Young-diagram inequalities for the SU(4) comb with two-site teeth

For each n ∈ ℤ, the sites aₙ, bₙ and cₙ have four states (colours), P swaps two sites, and

H = Σₙ [P(aₙ, aₙ₊₁) + P(aₙ, bₙ) + P(bₙ, cₙ)].

Bound the ground-state energy per cell, e, in exact rationals.

Bounds and percentage ranges are rounded outwards (lower ends down, upper ends up), but values after ≈ are rounded to the nearest. The gap and percentages come from the printed bounds.

Averaged over n, let x = ⟨P(aₙ, aₙ₊₁)⟩, y = ⟨P(aₙ, bₙ)⟩ and z = ⟨P(bₙ, cₙ)⟩, so that e = x + y + z. A block here is two groups of sites, with one coupling inside each and one between them. The sum P(A) of all swaps in a group equals Σ(column − row) over the boxes of its Young diagram, which has at most four rows and is written by row lengths. The swaps across are P(A; B) = P(A ∪ B) − P(A) − P(B), and α⊗β → γ gives the diagrams of A, B and A ∪ B. A block's lowest level, averaged over its images under the lattice's symmetries, is a linear inequality on the means, and a linear program combines these.

Single bonds give x ≥ −1, y ≥ −1 and z ≥ −1, so e ≥ −1 − 1 − 1 = −3. Such blocks of three, four, five or six gain nothing in x, y and z alone.

Bring in the uncoupled p = ⟨P(aₙ, cₙ)⟩, which must cancel in the end:
- P(a₁, b₂, c₂, a₃; a₂) is least for [211]⊗[1] → [2111], at −5 + 2 = −3, so 2x + y + p ≥ −3.
- 2P(a₁, c₁; b₁) − P(a₁, c₁) is least for [11]⊗[1] → [111], at 2(−3 + 1) − (−1) = −3, tied with [2]⊗[1] → [21], so 2y + 2z − p ≥ −3.
Then e = (1/3)x + (1/3)(2x + y + p) + (1/3)(2y + 2z − p) + (1/3)z ≥ −1/3 − 1 − 1 − 1/3 = −8/3 ≈ −2.6667. An optimal point is x = −1, y = −2/3, z = −1, p = −1/3.

Bring in the uncoupled q = ⟨P(aₙ, bₙ₊₁) + P(bₙ, aₙ₊₁)⟩/2 and r = ⟨P(aₙ, aₙ₊₂)⟩, which must cancel in the end:
- P(a₁, b₁, b₂, c₂, a₃; a₂) is least for [221]⊗[1] → [2211], at −5 + 2 = −3, tied with [311]⊗[1] → [3111], so 2x + y + p + q ≥ −3.
- P(b₁, c₁, a₂, b₂, a₃; a₁) is least for [221]⊗[1] → [2211], at −5 + 2 = −3, tied with [311]⊗[1] → [3111], so x + y + p + q + r ≥ −3.
- 3P(a₁, b₂, a₃; a₂) − P(a₁, b₂, a₃) is least for [111]⊗[1] → [1111], at 3(−6 + 3) − (−3) = −6, tied with [21]⊗[1] → [211] and [3]⊗[1] → [31], so 6x + 3y − 2q − r ≥ −6.
Then e = (1/9)(2x + y + p + q) + (1/9)(x + y + p + q + r) + (1/9)(6x + 3y − 2q − r) + (2/9)(2y + 2z − p) + (5/9)z ≥ −1/3 − 1/3 − 2/3 − 2/3 − 5/9 = −23/9 ≈ −2.5556. An optimal point is x = −1, y = −5/9, z = −1, p = −1/9, q = −1/3, r = −1.

All two-group blocks of up to six among seven consecutive sites (ordered a₁, b₁, c₁, a₂, …), with 15 unknowns, stay at −23/9. The uncoupled p, q and r were picked with hindsight, by trying subsets of the means in this program's certificate.

From above, take products of antisymmetrized blocks. A swap is −1 inside one, and between blocks its mean is the chance of equal colours. Periods of 1, 2, 3 and 4 cells were searched.
- Single sites, repeated every two cells: give colour 1 to a₁, c₁, b₂ and colour 2 to b₁, a₂, c₂. Then x = 0, y = 0 and z = 0, so e ≤ 0.
- Pairs, repeated every four cells: antisymmetrize a₁a₂ in colours {1, 2}, b₁c₁ in colours {3, 4}, b₂c₂ in colours {3, 4}, a₃a₄ in colours {3, 4}, b₃c₃ in colours {1, 2} and b₄c₄ in colours {1, 2}. Then x = (−2×1 + 2×0)/4 = −1/2, y = 0 and z = −1, so e ≤ −3/2 = −1.5.
- Up to four sites, repeated every two cells: antisymmetrize a₁b₁c₁ in colours {1, 2, 3} and a₂b₂c₂ in colours {1, 2, 4}. Then x = 2/9, y = −1 and z = −1, so e ≤ −16/9 ≈ −1.7778.

Numerically, weighted clusters of 8 sites certify e ≥ −2.404 (0.7 s for the best cluster tried), and a matrix-product state of bond dimension 32 certifies e ≤ −2.226 (5 s). The gap between the rational bounds −23/9 and −16/9 is 0.778, about 26% of the best upper bound's depth below the infinite-temperature energy of 0.75. By the numerical bounds, the rational lower bound's own error is 19 to 43% of that gap.

The matrix-product state has x = −0.448, y = −0.808, z = −0.970, p = −0.636, q = 0.012 and r = 0.261 (uncertified).